A sum of squares for seven Pauli strings on four qubits

Each site has a spin ½ with Pauli matrices X, Y, Z, and a string is a product of these. Enclose the lowest eigenvalue E₀ of
  (a) H = 3X₁Z₂ + 3Y₁Y₂ − Z₁Y₃ + 3X₁X₄ + X₂X₃ + 3Z₂X₄ + 2Z₂X₃Z₄
  (b) H = −X₁Z₂ + Y₁Y₂ + 2Z₁Y₃ + 2X₁X₄ + 2X₂X₃ + Z₂X₄ − 2Z₂X₃Z₄

Bounds are rounded outwards (lower ones down, upper ones up). Unless stated otherwise, percentages come from the rounded numbers as printed.

(a) Giving each term its own lowest eigenvalue, E₀ ≥ −16. The aim is to write the energy as a constant plus squares A†A, whose means cannot be negative. In A†A, two strings with real coefficients leave a cross term only if they commute, and a relative factor i reverses that. Take
  A₁ = 4X₁Z₂ + iX₁Y₂X₃ + iY₁Z₂Y₃ + 3Z₁X₂ + 2X₁X₃Z₄
    A₁†A₁ = 31 + 8X₂X₃ − 8Z₁Y₃ + 24Y₁Y₂ + 16Z₂X₃Z₄
  A₂ = Y₁Y₂ + iY₁X₂X₄ − iZ₁Y₂X₄ + Z₁X₂
    A₂†A₂ = 4 + 4Z₂X₄ + 4X₁X₄ + 4X₁Z₂
Let W = A₁†A₁ + 6A₂†A₂, and compare it with the energy term by term:
operator | coefficient in W | in 8H
X₁Z₂ | 6·4 = 24 | 24
Y₁Y₂ | 24 | 24
Z₁Y₃ | −8 | −8
X₁X₄ | 6·4 = 24 | 24
X₂X₃ | 8 | 8
Z₂X₄ | 6·4 = 24 | 24
Z₂X₃Z₄ | 16 | 16
1 | 31 + 6·4 = 55 | 0
So 8H = W − 55. As ⟨W⟩ ≥ 0, E₀ ≥ −55/8 = −6.875.

For an upper bound, take these blocks side by side (unnormalized, with Z = 1 on ↑):
  3|↑↑↑⟩ + |↑↑↓⟩ + 2|↑↓↑⟩ + 2|↑↓↓⟩ − 3|↓↑↑⟩ − |↓↑↓⟩ + |↓↓↑⟩ + |↓↓↓⟩ on sites 1, 2 and 4, with ⟨Z₁⟩ = 1/5, ⟨X₂⟩ = 4/15, ⟨X₁Z₂⟩ = −14/15, ⟨X₁X₄⟩ = −2/15, ⟨Y₁Y₂⟩ = −4/5, ⟨Z₂X₄⟩ = 1/15, ⟨Z₂Z₄⟩ = 8/15
  |↑⟩ − |↓⟩ on site 3, with ⟨X₃⟩ = −1, ⟨Y₃⟩ = 0
A term's mean is the product of its parts' means in the blocks. This gives ⟨H⟩ = 3·(−14/15) + 3·(−4/5) + 3·(−2/15) + (4/15)·(−1) + 3·(1/15) + 2·(8/15)·(−1) = −101/15 ≤ −6.7333.

Hence −6.875 ≤ E₀ ≤ −6.7333, a gap of 2.1% of the trial energy's depth below the spectrum's mean (at 0). Numerically (uncertified) E₀ ≈ −6.8730, so the upper bound has 99% of the slack. Of the unrounded lower bound's slack in the ground state, in shares rounded to add up, the squares in turn hold 100%, 0%.

(b) Term by term, E₀ ≥ −11. Take
  A₁ = 1 + 6Y₁Y₂ − 2iY₁Z₂X₃ + 2iX₁Y₂Y₃ + iY₁X₂X₄ − 2iZ₁Y₂X₄ − Z₁X₂ − 2iY₁X₂X₃Z₄
    A₁†A₁ = 55 + 12Y₁Y₂ − 2Z₁X₂ + 24X₂X₃ + 24Z₁Y₃ + 8Z₂X₄ + 22X₁X₄ − 8X₁Z₂ − 24Z₂X₃Z₄ + 8X₁X₂X₃X₄ + 4Z₁Z₂Y₃X₄ + 4X₁X₃Z₄
  A₂ = 2X₁Z₂ + 6X₁X₄ − 4X₂X₃ − Z₂X₄ + 2iX₃Y₄ + 2iY₁Z₂Y₃ − iY₁X₂X₄
    A₂†A₂ = 66 + 24Z₂X₄ − 4X₁X₄ − 8Z₁Y₃ − 48X₁X₂X₃X₄ − 12X₁Z₂ − 24X₁X₃Z₄ − 24Z₁Z₂Y₃X₄ + 12Z₁X₂ + 4Z₂X₃Z₄ − 2Y₁Y₂
Let W = 6A₁†A₁ + A₂†A₂:
operator | in W | in 72H
X₁Z₂ | 6·(−8) − 12 = −60 | −72
Y₁Y₂ | 6·12 − 2 = 70 | 72
Z₁Y₃ | 6·24 − 8 = 136 | 144
X₁X₄ | 6·22 − 4 = 128 | 144
X₂X₃ | 6·24 = 144 | 144
Z₂X₄ | 6·8 + 24 = 72 | 72
Z₂X₃Z₄ | 6·(−24) + 4 = −140 | −144
Z₁X₂ | 6·(−2) + 12 = 0 | 0
X₁X₂X₃X₄ | 6·8 − 48 = 0 | 0
Z₁Z₂Y₃X₄ | 6·4 − 24 = 0 | 0
X₁X₃Z₄ | 6·4 − 24 = 0 | 0
1 | 6·55 + 66 = 396 | 0
So 72H = W − 396 − 12X₁Z₂ + 2Y₁Y₂ + 8Z₁Y₃ + 16X₁X₄ − 4Z₂X₃Z₄. As ⟨W⟩ ≥ 0 and no string's mean exceeds 1 in size, E₀ ≥ (−396 − 12 − 2 − 8 − 16 − 4)/72 = −73/12 ≥ −6.0834.

For an upper bound, start from the uniform mixture with X₂X₃ = X₁X₄ = −1. With c = cos θ and s = sin θ, U = exp(iθG/2) has U†PU = cP + i·sPG if P anticommutes with G. Apply U in turn for
  G = Y₂X₃X₄, c₁ = 21/29, s₁ = 20/29
  G = Y₁Y₃X₄, c₂ = 15/17, s₂ = 8/17
  G = X₁Z₂X₃Y₄, c₃ = 12/13, s₃ = −5/13
  G = Z₁Y₂X₄, c₄ = 40/41, s₄ = −9/41
Only products of the fixed strings have nonzero means in the starting state, so ⟨X₁Z₂⟩ = s₁c₂ = 300/493, ⟨Y₁Y₂⟩ = c₂c₃s₄ = −1620/9061, ⟨Z₁Y₃⟩ = −s₂ = −8/17, ⟨X₁X₄⟩ = −c₂c₃c₄ = −7200/9061, ⟨X₂X₃⟩ = −c₁c₂c₃c₄ = −151200/262769, ⟨Z₂X₄⟩ = −s₁c₃c₄ = −9600/15457, ⟨Z₂X₃Z₄⟩ = −c₂s₃ = 75/221. This gives ⟨H⟩ = −300/493 − 1620/9061 + 2·(−8/17) + 2·(−7200/9061) + 2·(−151200/262769) − 9600/15457 − 2·(75/221) ≤ −5.7683.

Hence −6.0834 ≤ E₀ ≤ −5.7683, a gap of 5.5% of the trial energy's depth below the spectrum's mean (at 0). Numerically E₀ ≈ −5.8437, so the lower bound has 76% of the slack. The squares hold 1%, 7%, and the leftover terms 92%.